⁸Li in the p3/2–p1/2 shell model with a contact force

⁸Li is modelled as one proton and three neutrons outside an inert ⁴He core, in the finite basis of the orbits 0p3/2 and 0p1/2 at ε = 0 and 3 MeV. They interact only through the contact force −C b³ δ(r₁ − r₂), for oscillator orbitals of length b, with C = 40 MeV for pairs of isospin 0 and 60 MeV for isospin 1. Bound the ground-state energy E, the lowest of 28 levels.

Bounds are rounded outwards (lower ones down, upper ones up). Gaps come from the printed numbers.

Diagonal elements of the interaction V, in MeV:
p3/2–p3/2, J = 0…3: −3.17, −1.27, −0.63, −1.27
p3/2–p1/2, J = 1, 2: −2.12, −1.27 (T = 0) and 0, −1.27 (T = 1)
p1/2–p1/2, J = 0, 1: −1.59, −1.06
Between J = 0 pairs in p3/2, p1/2, V ≈ [−3.17, −2.24; −2.24, −1.59].

Average over all determinants of protons (p3/2)¹, neutrons (p3/2)³. Pair counts times means of the unrounded V, isospin 0 then 1, are 1.875·(−1.270) + 4.125·(−1.058) for p3/2–p3/2. With Σε = 0, this centroid gives E ≤ −6.74.

H is the sum over 6 pairs of V + (ε₁ + ε₂)/3, whose lowest eigenvalues, with their (J, T), are at least −4.255 (0, 1), −2.603 (1, 0), −1.369 (2, 1) and −1.270 (3, 0). So E ≥ 6·(−4.255) ≥ −25.53. By Yang's bound one pair state holds at most 4·10/(2·12) = 5/3 pairs, so filling the multiplets gives E ≥ 5·(−4.255) + 1·(−2.603) ≥ −23.88.

Minimizing ⟨H⟩ over two-body density matrices that obey necessary conditions gives a lower bound. Coupled to good angular momentum, the matrix has 15 entries, with ⟨T²⟩ ≥ 2. D, Q and G require ⟨O†O⟩ ≥ 0 for O = aa, a†a† and a†a, and T1 and T2 require ⟨O†O + OO†⟩ ≥ 0 for a†a†a† and a†a†a, in blocks labelled by the rank and isospin of O. Where a row's optimum clearly violates a block not yet imposed, one is named. The last row gives up isospin averaging, to fix exactly Z = 1 valence proton.
conditions | blocks, largest size | E ≥ | gap | violated eigenvalue | time
D | 6, 3 | −25.53 | 840% | G(1, 0): −0.81 | 20 ms
DQ | 12, 3 | −25.53 | 840% | G(1, 0): −0.81 | 20 ms
DG | 14, 4 | −12.91 | 209% | T2(3/2, 1/2): −0.042 | 30 ms
DQG | 20, 4 | −12.91 | 209% | T2(3/2, 1/2): −0.042 | 40 ms
+T1 | 27, 5 | −12.91 | 209% | T2(3/2, 1/2): −0.039 | 40 ms
+T2 | 36, 17 | −12.56 | 191% | – | 90 ms
+sharp Z | 40, 33 | −9.24 | 25% | – | 0.2 s
From above, Hartree–Fock (80 ms) gives −7.48 and diagonalization (28 states, 9 ms) gives −8.74. So −9.24 ≤ E ≤ −8.74 MeV, with the lower bound from the +sharp Z row, whose own certificate isn't printed. Gaps to that upper bound are shares of 2.00 MeV, the trial state's gain below the centroid.

In the trial state, the DQG certificate's squares make up its gap of 4.17 MeV (G 85%, D 15%). Of its 8 G blocks, these matter most. Listed, from unrounded values, are the lowest eigenvalue at the DQ optimum, the MeV lost if the block is dropped, its squares' value in the trial state, and the main transitions in its leading square.
block | eigenvalue | loss | value | transitions
(1, 0) | −0.81 | 5.3 | 2.35 | 58% p1/2→p3/2, 17% p3/2→p3/2, 14% p1/2→p1/2
(3, 0) | −0.81 | 0.97 | 1.18 | 100% p3/2→p3/2
(2, 0) | −0.54 | 0.0069 | 0.02 | 78% p1/2→p3/2, 22% p3/2→p1/2

The orbits' occupations (uncertified), and the number of pairs in the fullest J = 0 isotriplet, with I the total spin:
optimum | p3/2 | p1/2 | pairs | ⟨I²⟩
DQ | 3.25 | 0.75 | 6.00 | −25.5
DQG | 3.55 | 0.45 | 1.93 | 0.1
+T1 | 3.54 | 0.46 | 1.94 | 0.1
+T2 | 3.54 | 0.46 | 1.82 | 0.02
Hartree–Fock | 3.84 | 0.16 | 0.68 | 6.2
diagonalization | 3.77 | 0.23 | 0.94 | 6.0

The lowest level of each of these spins, with the same H, has these two lower bounds and upper bound:
I | DQG | +T2, proton number fixed exactly | E ≤
0 | −12.89 | −8.39 | −7.29
1 | −12.53 | −9.15 | −7.98
2 | −11.48 | −8.84 | −8.74
3 | −9.20 | −7.15 | −7.11
4 | −4.91 | −3.35 | −3.34
These figures can't order I = 1 against I = 2. Above the I = 2 level, I = 0 lies at 0.35 to 1.55, I = 3 lies at 1.59 to 1.73 and I = 4 lies at 5.39 to 5.50 MeV.